A bound from hypervirial identities for a quartic-plus-sextic potential in three dimensions

(a) A particle in three dimensions has H = −∇² + V with V = 2r⁶ + r⁴/2 (ħ²/2m = 1). E₀ is its lowest energy with angular momentum ℓ = 1. Bound E₀ from below using only the relations between the moments of an eigenstate.
(b) As in (a), with V = 9r⁶ + r⁴/2.

Bounds are rounded outwards (lower ones down, upper ones up). Gaps and percentages come from the rounded numbers as printed.

(a) Writing ψ = rYf(r), with Y a spherical harmonic, makes f a radial function in 5 dimensions, with ∇²f = f″ + 4f′/r and weight r⁴.

In an eigenstate the commutator of H with rⁿ⁺¹ d/dr averages to zero. Eliminating f′² by the equation of motion leaves E⟨rⁿ⟩ = ⟨rⁿV + rⁿ⁺¹V′/(2n + 2)⟩ − (n(n − 3)(n + 3)/(4(n + 1)))⟨rⁿ⁻²⟩. A combination of these reads E⟨w⟩ = ⟨wU⟩, and if its weight w(r) is positive then E ≥ inf U.

Here
  n = 2: E⟨r²⟩ = ⟨4r⁸ + 5r⁶/6 + 5/6⟩
The weight w = r² gives wU = 4r⁸ + 5r⁶/6 + 5/6, and
  r²(U − 9/4) = 4r⁸ + 5r⁶/6 − 9r²/4 + 5/6 = (r² − 1/2)²(4r⁴ + 13r²/3 + 10/3) + r⁶/2 ≥ 0
so E₀ ≥ 9/4 = 2.25.

Add
  n = 4: E⟨r⁴⟩ = ⟨16r¹⁰/5 + 7r⁸/10 − 7r²/5⟩
  n = 6: E⟨r⁶⟩ = ⟨20r¹²/7 + 9r¹⁰/14 − 81r⁴/14⟩
The weight w = r⁶ − 3r⁴ + 12r²/5 = r²(r² − 3/2)² + 3r²/20 gives wU = 20r¹²/7 − 627r¹⁰/70 + 15r⁸/2 + 2r⁶ − 81r⁴/14 + 21r²/5 + 2, and
  r²(5r⁴ − 15r² + 12)(U − 21/4) = 100r¹²/7 − 627r¹⁰/14 + 75r⁸/2 − 65r⁶/4 + 1395r⁴/28 − 42r² + 10 = (r² − 1/2)²[r²(r² − 3/2)²(100r²/7 + 173/14) + (117/14)(r² − 13/6)² + 23r²/56 + 43/56] + 157r⁶/56 + 27r⁴/28 ≥ 0
so E₀ ≥ 21/4 = 5.25.

Upper bound. The mean energy of any trial state is at least E₀. The state f = e^(−ar²/2) has ⟨rⁿ⁺²⟩/⟨rⁿ⟩ = (n + 5)/(2a), and kinetic energy 5a/2. So ⟨H⟩ = 5a/2 + 315/(4a³) + 35/(8a²), which has a minimum near a = 3.21, and a = 3 gives E₀ ≤ 15/2 + 35/12 + 35/72 = 785/72 < 10.903.

A more flexible state does better. Take f = (1 + 3r²/2)φ with φ = e^(−9r²/4), so that f′/φ = −27r³/4 − 3r/2. Averaging over the normalized φ², ⟨rⁿ⁺²⟩/⟨rⁿ⟩ = (n + 5)/9, so ⟨r²⟩ = 5/9, ⟨r⁴⟩ = 35/81, ⟨r⁶⟩ = 35/81, ⟨r⁸⟩ = 385/729 and ⟨r¹⁰⟩ = 5005/6561. Then
  norm = ⟨9r⁴/4 + 3r² + 1⟩ = 35/36 + 5/3 + 1 = 131/36
  kinetic = ⟨729r⁶/16 + 81r⁴/4 + 9r²/4⟩ = 315/16 + 35/4 + 5/4 = 475/16
  potential = ⟨9r¹⁰/2 + 57r⁸/8 + 7r⁶/2 + r⁴/2⟩ = 5005/1458 + 7315/1944 + 245/162 + 35/162 = 52045/5832
and E₀ ≤ (475/16 + 52045/5832)/(131/36) < 10.611.

So 5.250 ≤ E₀ ≤ 10.611, a gap of 51% of the height above the bottom of the well. Numerically (uncertified) E₀ ≈ 10.5243. On the same scale the lower bounds 2.250 and 5.250 miss it by 79% and 50%, and the upper bounds 10.903 and 10.611 by 3.6% and 0.82%.

(b) Here
  n = 2: E⟨r²⟩ = ⟨18r⁸ + 5r⁶/6 + 5/6⟩
The weight w = r² gives wU = 18r⁸ + 5r⁶/6 + 5/6, and
  r²(U − 19/6) = 18r⁸ + 5r⁶/6 − 19r²/6 + 5/6 = (r² − 1/3)²(18r⁴ + 77r²/6 + 277/45) + (2/5)(r² − 11/18)² ≥ 0
so E₀ ≥ 19/6 > 3.16.

Add
  n = 4: E⟨r⁴⟩ = ⟨72r¹⁰/5 + 7r⁸/10 − 7r²/5⟩
  n = 6: E⟨r⁶⟩ = ⟨90r¹²/7 + 9r¹⁰/14 − 81r⁴/14⟩
The weight w = r⁶ − 15r⁴/8 + r² = r²(r² − 1)² + r⁴/8 gives wU = 90r¹²/7 − 369r¹⁰/14 + 267r⁸/16 + 5r⁶/6 − 81r⁴/14 + 21r²/8 + 5/6, and
  r²(8r⁴ − 15r² + 8)(U − 7) = 720r¹²/7 − 1476r¹⁰/7 + 267r⁸/2 − 148r⁶/3 + 411r⁴/7 − 35r² + 20/3 = (r² − 1/3)²[(r² − 1)²(720r⁴/7 + 444r²/7 + 5221/126) + 88r⁴/9 + 256r²/63] + 4(r² − 17/24)² + 505/9072 ≥ 0
so E₀ ≥ 7.

Upper bound. The state f = e^(−ar²/2) has ⟨rⁿ⁺²⟩/⟨rⁿ⟩ = (n + 5)/(2a), and kinetic energy 5a/2. So ⟨H⟩ = 5a/2 + 2835/(8a³) + 35/(8a²), which has a minimum near a = 4.58, and a = 5 gives E₀ ≤ 25/2 + 567/200 + 7/40 = 1551/100 = 15.51.

A more flexible state does better. Take f = (1 + 2r²)φ with φ = e^(−3r²), so that f′/φ = −12r³ − 2r. Averaging over the normalized φ², ⟨rⁿ⁺²⟩/⟨rⁿ⟩ = (n + 5)/12, so ⟨r²⟩ = 5/12, ⟨r⁴⟩ = 35/144, ⟨r⁶⟩ = 35/192, ⟨r⁸⟩ = 385/2304 and ⟨r¹⁰⟩ = 5005/27648. Then
  norm = ⟨4r⁴ + 4r² + 1⟩ = 35/36 + 5/3 + 1 = 131/36
  kinetic = ⟨144r⁶ + 48r⁴ + 4r²⟩ = 105/4 + 35/3 + 5/3 = 475/12
  potential = ⟨36r¹⁰ + 38r⁸ + 11r⁶ + r⁴/2⟩ = 5005/768 + 7315/1152 + 385/192 + 35/288 = 11515/768
and E₀ ≤ (475/12 + 11515/768)/(131/36) = 125745/8384 < 15.00.

So 7.00 ≤ E₀ ≤ 15.00, a gap of 54% of the height above the bottom of the well. Numerically (uncertified) E₀ ≈ 14.883. On the same scale the lower bounds 3.16 and 7.00 miss it by 79% and 53%, and the upper bounds 15.51 and 15.00 by 4.2% and 0.79%.